The order of the low levels of Li₃He⁹⁺ (line with spacings R, 2R and R, R = 1 bohr)

Two electrons move in the continuum around fixed nuclei: Li(1), Li(2), He and Li(3) lie on a line in that order, with spacings R, 2R and R, where R = 1. In atomic units Ĥ = h₁ + h₂ + 1/r₁₂, with h = −∇²/2 − 3/r_Li(1) − 3/r_Li(2) − 2/r_He − 3/r_Li(3). Energies omit the nuclear repulsion, 6/1 + 9/1 + 6/2 + 6/3 + 9/3 + 9/4 = 25.25. The point group is C∞v, of whose rotations about the z axis only multiples of 45° are used to sort the states. Levels are numbered 1¹Σ⁺, 2¹Σ⁺, … in each sector. How much of their order can be proved?

Bounds are rounded outwards (lower ones down, upper ones up). Gaps come from the printed numbers.

The states of h below −2.88 are counted by the eigenvalues above 1 of its Birman–Schwinger kernel. Expanding that in 2024 Sturmians, with a bound on the rest, shows that eigenvalue number 24 is at most 0.993, so there are only 23: 9×σ + 5×π + 2×δ. Gaussian orbitals |i⟩ approximate those, and 2×π + 2×σ more allow for correlation. Bounds on their residuals prove h ≥ Σ eᵢ|i⟩⟨i| − 2.88(1 − P), where P projects on all 29. These are the main ones used below, with their radius about the centre of charge, their mean inverse distance from each kind of centre (which shows where they sit) and their e:

orbital | √⟨r²⟩ | ⟨1/r_Li(1)⟩ | ⟨1/r_Li(2)⟩ | ⟨1/r_He⟩ | ⟨1/r_Li(3)⟩ | e
1σ | 1.42 | 1.76 | 2.41 | 0.44 | 0.30 | −9.950
2σ | 1.95 | 0.27 | 0.37 | 1.38 | 2.63 | −8.561
3σ | 1.68 | 2.40 | 1.82 | 0.42 | 0.30 | −8.046
4σ | 1.50 | 0.36 | 0.54 | 1.90 | 1.39 | −6.528

Without repulsion a configuration has its bare energy, the sum of its e. A state with an electron outside P is only known to lie above −9.950 − 2.88 = −12.830, a ceiling on every bound from these orbitals. Bazley's projection restores part of the repulsion: by Cauchy–Schwarz, 1/r₁₂ is at least the operator that is (Q r₁₂ Q)⁻¹ on a set Q of configurations and 0 elsewhere, so that replacement lowers every level. Here Q holds all 841 products, and the true Ĥ in the same space gives upper bounds (17 s). Each gap is relative to the level's distance below the one-electron ion at −9.927.

level | leading configuration (uncertified) | its bare energy | lower | upper | gap
1¹Σ⁺ | (1σ)² 96% | −9.950 − 9.950 = −19.900 | −18.522 | −18.347 | 2.1%
1³Σ⁺ | 1σ 2σ over 99% | −9.950 − 8.561 = −18.511 | −18.183 | −18.129 | 0.66%
2¹Σ⁺ | 1σ 2σ 99% | −9.950 − 8.561 = −18.511 | −18.183 | −18.127 | 0.68%
2³Σ⁺ | 1σ 3σ 99% | −9.950 − 8.046 = −17.996 | −17.093 | −17.004 | 1.3%
3¹Σ⁺ | 2σ 3σ 96% | −8.561 − 8.046 = −16.607 | −16.470 | −16.240 | 3.6%
4¹Σ⁺ | 1σ 3σ 70% | −9.950 − 8.046 = −17.996 | −16.297 | −16.206 | 1.4%
3³Σ⁺ | 2σ 3σ over 99% | −8.561 − 8.046 = −16.607 | −16.294 | −16.237 | 0.90%
4³Σ⁺ | 1σ 4σ 98% | −9.950 − 6.528 = −16.478 | −16.045 | −15.998 | 0.77%
5¹Σ⁺ | 1σ 4σ 72% | −9.950 − 6.528 = −16.478 | −16.012 | −15.911 | 1.7%

The same calculation puts every other level at −15.766 or above, so exactly 5·1 + 4·3 = 17 states lie lower, counting each level's spin and spatial degeneracy. The proved order is 1¹Σ⁺ < {1³Σ⁺, 2¹Σ⁺} < 2³Σ⁺ < {3¹Σ⁺, 4¹Σ⁺, 3³Σ⁺} < {4³Σ⁺, 5¹Σ⁺}, with overlapping enclosures in braces.

Separate Temple–Lehmann bounds with correlated Gaussians narrow 1¹Σ⁺ to [−18.36446, −18.36162] and 1³Σ⁺ to [−18.130249, −18.129681].

Where one configuration makes up at least half of both a triplet and a singlet of the same symmetry, the best of these enclosures test Hund's rule. The means are those of the pure configuration in each spin:

configuration | levels | ⟨r₁₂⟩ | ⟨1/r₁₂⟩ | singlet − triplet | lower level
1σ 2σ | 1³Σ⁺, 2¹Σ⁺ | 3.16, 3.16 | 0.332, 0.334 | [−0.053319, 0.003249] | undecided
1σ 3σ | 2³Σ⁺, 4¹Σ⁺ | 1.18, 0.724 | 0.960, 1.92 | [0.707, 0.887] | triplet
2σ 3σ | 3³Σ⁺, 3¹Σ⁺ | 3.38, 3.36 | 0.316, 0.330 | [−0.233, 0.054] | undecided
1σ 4σ | 4³Σ⁺, 5¹Σ⁺ | 2.54, 2.54 | 0.445, 0.466 | [−0.014, 0.134] | undecided